Three lower bounds compared for a quartic single well

(a) A particle on the line has H = −d²/dx² + V with V = 9x⁴ + 4x (ħ²/2m = 1). E₀ is its lowest energy. Bound E₀ by a solvable potential, by a factorization and by Temple's inequality.
(b) As in (a), with V = 9x⁴ + 9x.

Bounds are rounded outwards (lower ones down, upper ones up). Gaps, percentages and ratios of misses come from the rounded numbers as printed.

(a) The harmonic potential V₀ = 49x²/9 + 98x/27 has levels eₙ = (7/3)(2n + 1) − 49/81. Since
  V − V₀ + 9/8 = 9x⁴ − 49x²/9 + 10x/27 + 9/8 = 9(x² − 1/3)² + (5/9)(x + 1/3)² + 41/648 ≥ 0
min–max gives E₀ ≥ 140/81 − 9/8 = 391/648.

For real W(x), integrating ‖ψ′ + Wψ‖² by parts gives H = A†A + U, with A = d/dx + W and U = V + W′ − W². As A†A ≥ 0, E₀ ≥ inf U, and a number lies under U if the difference can be written with no negative term. With W = kx² + bx + a, U = (9 − k²)x⁴ − 2bkx³ − (2ak + b²)x² + (−2ab + 2k + 4)x + b − a², and inf U is largest near a = 0.622, b = 1.89 and k = −1.28. For W = −3x²/2 + 3x/2 + 1/2,
  W′ = 3/2 − 3x and W² = 9x⁴/4 − 9x³/2 + 3x²/4 + 3x/2 + 1/4
  U = 27x⁴/4 + 9x³/2 − 3x²/4 − x/2 + 5/4
  U − 9/8 = 27x⁴/4 + 9x³/2 − 3x²/4 − x/2 + 1/8 = (27/4)(x² + x/3 − 1/8)² + (3/16)(x + 1/6)² + 11/768 ≥ 0
so E₀ ≥ 9/8 > 1.12.

Let E₁ be the next level. The harmonic potential V₀ = 100x²/9 + 100x/27 has levels eₙ = (10/3)(2n + 1) − 25/81. Since
  V − V₀ + 19/5 = 9x⁴ − 100x²/9 + 8x/27 + 19/5 = 9(x² − 5/8)² + (5/36)(x + 16/15)² + 655/5184 ≥ 0
min–max gives E₁ ≥ 785/81 − 19/5 = 2386/405 > 17/3. If E₁ ≥ ρ, then (H − E₀)(H − ρ) ≥ 0, so a state of mean energy η < ρ and variance σ² gives Temple's bounds η − σ²/(ρ − η) ≤ E₀ ≤ η.

For ψ = φ = e^(−2(x + 1/4)²), (H − 2)ψ = (9x⁴ − 16x² − 4x + 1)φ. Averaging over the normalized φ², x is Gaussian with mean −1/4 and variance 1/8, so ⟨x⟩ = −1/4, ⟨x²⟩ = 3/16, ⟨x³⟩ = −7/64, ⟨x⁴⟩ = 25/256, ⟨x⁵⟩ = −81/1024, ⟨x⁶⟩ = 331/4096 and ⟨x⁸⟩ = 5937/65536. Then
  (ψ, (H − 2)ψ) = ⟨9x⁴ − 16x² − 4x + 1⟩ = 225/256 − 3 + 1 + 1 = −31/256
  ‖(H − 2)ψ‖² = ⟨81x⁸ − 288x⁶ − 72x⁵ + 274x⁴ + 128x³ − 16x² − 8x + 1⟩ = 480897/65536 − 2979/128 + 729/128 + 3425/128 − 14 − 3 + 2 + 1 = 164993/65536
so η = 2 − 31/256 = 481/256 and σ² = 164993/65536 − (31/256)² = 2563/1024. Thus E₀ ≥ 481/256 − (2563/1024)/(17/3 − 481/256) > 1.21.

So 1.21 ≤ E₀ ≤ 1.88, a gap of 21% of the zero-point energy (3.17). Numerically (uncertified) E₀ ≈ 1.731. On the same scale the lower bounds 0.60, 1.12 and 1.21 miss it by 36%, 19% and 16%, and the upper by 4.7%. Here Temple's inequality comes 0.611/0.521 ≈ 1.2 times closer than the factorization.

(b) The harmonic potential V₀ = 9x² + 9x has levels eₙ = 3(2n + 1) − 9/4. Since
  V − V₀ + 9/4 = 9x⁴ − 9x² + 9/4 = 9(x² − 1/2)² ≥ 0
min–max gives E₀ ≥ 3/4 − 9/4 = −3/2.

With W = kx² + bx + a, U = (9 − k²)x⁴ − 2bkx³ − (2ak + b²)x² + (−2ab + 2k + 9)x + b − a², and inf U is largest near a = 1.36, b = 1.65 and k = −2.16. For W = −17x²/8 + 27x/16 + 11/8,
  W′ = 27/16 − 17x/4 and W² = 289x⁴/64 − 459x³/64 − 767x²/256 + 297x/64 + 121/64
  U = 287x⁴/64 + 459x³/64 + 767x²/256 + 7x/64 − 13/64
  U + 7/30 = (287/64)x²(x + 459/574)² + 33x²/9184 + (1/8)(x + 7/16)² + 193/30720 ≥ 0
so E₀ ≥ −7/30 > −0.24.

With the same comparison to V₀ = 9x² + 9x, min–max gives E₁ ≥ 27/4 − 9/4 = 9/2.

For ψ = φ = e^(−5(x + 1/2)²/2), Hψ = (9x⁴ − 25x² − 16x − 5/4)φ. Averaging over the normalized φ², x is Gaussian with mean −1/2 and variance 1/10, so ⟨x⟩ = −1/2, ⟨x²⟩ = 7/20, ⟨x³⟩ = −11/40, ⟨x⁴⟩ = 97/400, ⟨x⁵⟩ = −37/160, ⟨x⁶⟩ = 379/1600 and ⟨x⁸⟩ = 9421/32000. Then
  (ψ, Hψ) = ⟨9x⁴ − 25x² − 16x − 5/4⟩ = 873/400 − 35/4 + 8 − 5/4 = 73/400
  ‖Hψ‖² = ⟨81x⁸ − 450x⁶ − 288x⁵ + 1205x⁴/2 + 800x³ + 637x²/2 + 40x + 25/16⟩ = 763101/32000 − 3411/32 + 333/5 + 23377/160 − 220 + 4459/40 − 20 + 25/16 = 95901/32000
so η = 73/400 and σ² = 95901/32000 − (73/400)² = 7409/2500. Thus E₀ ≥ 73/400 − (7409/2500)/(9/2 − 73/400) > −0.51.

So −0.24 ≤ E₀ ≤ 0.19, a gap of 10% of the zero-point energy (4.25). Numerically (uncertified) E₀ ≈ 0.000. On the same scale the lower bounds −1.50, −0.24 and −0.51 miss it by 35%, 5.6% and 12%, and the upper by 4.5%. Here the factorization comes 0.51/0.24 ≈ 2.1 times closer than Temple's inequality.